Casimir bounds for Fe₁₂ as a ring of 4 diamonds

All 12 sites are Fe³⁺ (s = 5/2). H = Σ J Sᵢ·Sⱼ over 20 bonds (model values, cm⁻¹):
J = 40 on 1–2, 1–3, 1–11, 1–12, 2–4, 3–4, 4–5, 4–6, 5–7, 6–7, 7–8, 7–9, 8–10, 9–10, 10–11, 10–12
J = 10 on 2–3, 5–6, 8–9, 11–12
Bound E₀, the lowest of its 2.2×10⁹ energies, by splitting H into solvable pieces.

Bounds are rounded outwards (lower ones down, upper ones up). Gaps, the slack and its shares come from the printed numbers.

If H is a sum of pieces, E₀ is at least the sum of their lowest eigenvalues. S(A) sums the spins on the sites A, so S(A)² = Σ s(s+1) + 2Σ Sᵢ·Sⱼ. Two such spins of sizes a and b, coupled to c (written a ⊗ b → c), have S(A)·S(B) = [c(c+1) − a(a+1) − b(b+1)]/2. Images are under the 128 symmetries generated by (11 12), (5 6), (8 9), (2 3), (2 11)(3 12)(4 10)(5 8)(6 9) and (1 4)(5 11)(6 12)(7 10).

Minimizing each bond, E₀ ≥ −16×40×(5/2)×(5/2 + 1) − 4×10×(5/2)×(5/2 + 1) = −5950. That would need S₁·S(2,3,11,12) = −4×8.75 = −35, below its minimum −27.5.

A star is a site with some of its neighbours. A linear program shares the couplings among stars:
  35 S₁·S(2,3,11,12) ≥ −35×(5/2)×(10 + 1) = −962.5; likewise S₄·S(2,3,5,6), S₇·S(5,6,8,9) and S₁₀·S(8,9,11,12)
  5 S₂·S(1,3,4) ≥ −5×(5/2)×(15/2 + 1) = −106.25 [8 images]
Pairs in several pieces get their full J: 35 + 5 = 40 on 1–2; 2×5 = 10 on 2–3 (and pairs equivalent by symmetry). So E₀ ≥ −4×962.5 − 8×106.25 = −4700. No weights do better: ⟨Sᵢ·Sⱼ⟩ = −6.875 on 1–2, 1–3, 1–11, 1–12, 2–4, 3–4, 4–5, 4–6, 5–7, 6–7, 7–8, 7–9, 8–10, 9–10, 10–11, 10–12; −7.5 on 2–3, 5–6, 8–9, 11–12 obeys all such inequalities at this energy. But it makes S(1,2,3)² = 26.25 + 2×(−2×6.875 − 7.5) = −16.25, below its minimum 0.75.

Adding triangles:
  35 S₁·S(2,3,11,12) ≥ −35×(5/2)×(10 + 1) = −962.5; likewise S₄·S(2,3,5,6), S₇·S(5,6,8,9) and S₁₀·S(8,9,11,12)
  2.5 S(1,2,3)² ≥ 2.5×(1/2)×(3/2) = 1.875 [8 images]
Pairs in several pieces get their full J: 35 + 5 = 40 on 1–2; 2×5 = 10 on 2–3 (and pairs equivalent by symmetry). Subtract the squares' s(s+1) terms, 60×8.75 = 525. So E₀ ≥ −4×962.5 + 8×1.875 − 525 = −4360. Bicliques such as S(1,4)·S(2,3) gain nothing.

S(A)², S(B)² and S(A)·S(B) commute, so mixed pieces are solvable too, bonded or not:
  40 S₁·S(2,3,11,12) + 2.5 S(2,3,11,12)² is least at 5/2 ⊗ 10 → 15/2: 40×(−27.5) + 2.5×110 = −825 [4 images]
  −5 S₂·S₅ ≥ −5×(5/2)×(5/2) = −31.25 [16 images]
Pairs in several pieces get their full J: 2×5 = 10 on 2–3; 5 − 5 = 0 on 2–5 (and pairs equivalent by symmetry). Subtract the squares' s(s+1) terms, 40×8.75 = 350. So E₀ ≥ −4×825 − 16×31.25 − 350 = −4150.

Any state's mean energy bounds E₀ from above. A collinear state with 2, 3, 5, 6, 8, 9, 11, 12 down frustrates 2–3, 5–6, 8–9, 11–12 and gives −16×250 + 4×62.5 = −3750. In a coupled state Sᵢ acts as gᵢS(A) (projection theorem), with g = 1 at first. Joining A to B adds the energy K times the product S(A)·S(B), where K = Σ J gᵢgⱼ over the bonds between them:
  Align S(2,3,11,12) to 10: g = 1/4, inner bonds 2×10×6.25 = 125.
  Align S(4,10) to 5: g = 1/2.
  Align S(5,6,8,9) to 10: g = 1/4, inner bonds 2×10×6.25 = 125.
  S₁ with S(2,3,11,12), 5/2 ⊗ 10 → 15/2: product (63.75 − 8.75 − 110)/2 = −27.5, K = 4×40×(1/4) = 40, energy −1100; g scales by (8.75 − 27.5)/63.75 = −5/17 and 22/17.
  S(5,6,8,9) with S₇, 10 ⊗ 5/2 → 15/2: product (63.75 − 110 − 8.75)/2 = −27.5, K = 4×40×(1/4) = 40, energy −1100; g scales by (110 − 27.5)/63.75 = 22/17 and −5/17.
  S(1,2,3,11,12) with S(5…9), 15/2 ⊗ 15/2 → 15: product (240 − 63.75 − 63.75)/2 = 56.25, K = 0, energy 0; g scales by 1/2 and 1/2.
  S(1,2,3,5…9,11,12) with S(4,10), 15 ⊗ 5 → 10: product (110 − 240 − 30)/2 = −80, K = 8×40×(11/68)×(1/2) = 440/17, energy −35200/17.
So E₀ ≤ 2×125 − 2×1100 − 35200/17 = −68350/17, with S = 10.

method | certified E₀ | relative gap to −4105.8
20 bonds | ≥ −5950.0 | 45%
+ 76 stars | ≥ −4700.0 | 14%
+ 8 triangles | ≥ −4360.0 | 6.2%
+ 4 bicliques | ≥ −4360.0 | 6.2%
20 pieces as above | ≥ −4150.0 | 1.1%
SDP, ⟨O†O⟩ ≥ 0 for O linear in the spins (7 moments, <0.1 s) | ≥ −5250.1 | 28%
SDP, O quadratic (109 moments, 0.1 s) | ≥ −4108.6 | 0.068%
collinear | ≤ −3750.0 | 8.7%
coupled | ≤ −4020.5 | 2.1%
matrix-product state (80 multiplets kept, S = 10, 7 s) | ≤ −4105.8 | 0

Uncertified ⟨Sᵢ·Sⱼ⟩, averaged over images, in the matrix-product state (coupled state in brackets): −6.81 (−6.67) on 1–2, 6.25 (6.25) on 2–3. The last split's slack, −4105.8 + 4150 = 44.2, divides among its pieces by how far their means in that state (from unrounded correlations) exceed their minima:
piece | mean | minimum | share with images
40 S₁·S(2,3,11,12) + 2.5 S(2,3,11,12)² | −818.05 | −825 | 63%
−5 S₂·S₅ | −30.23 | −31.25 | 37%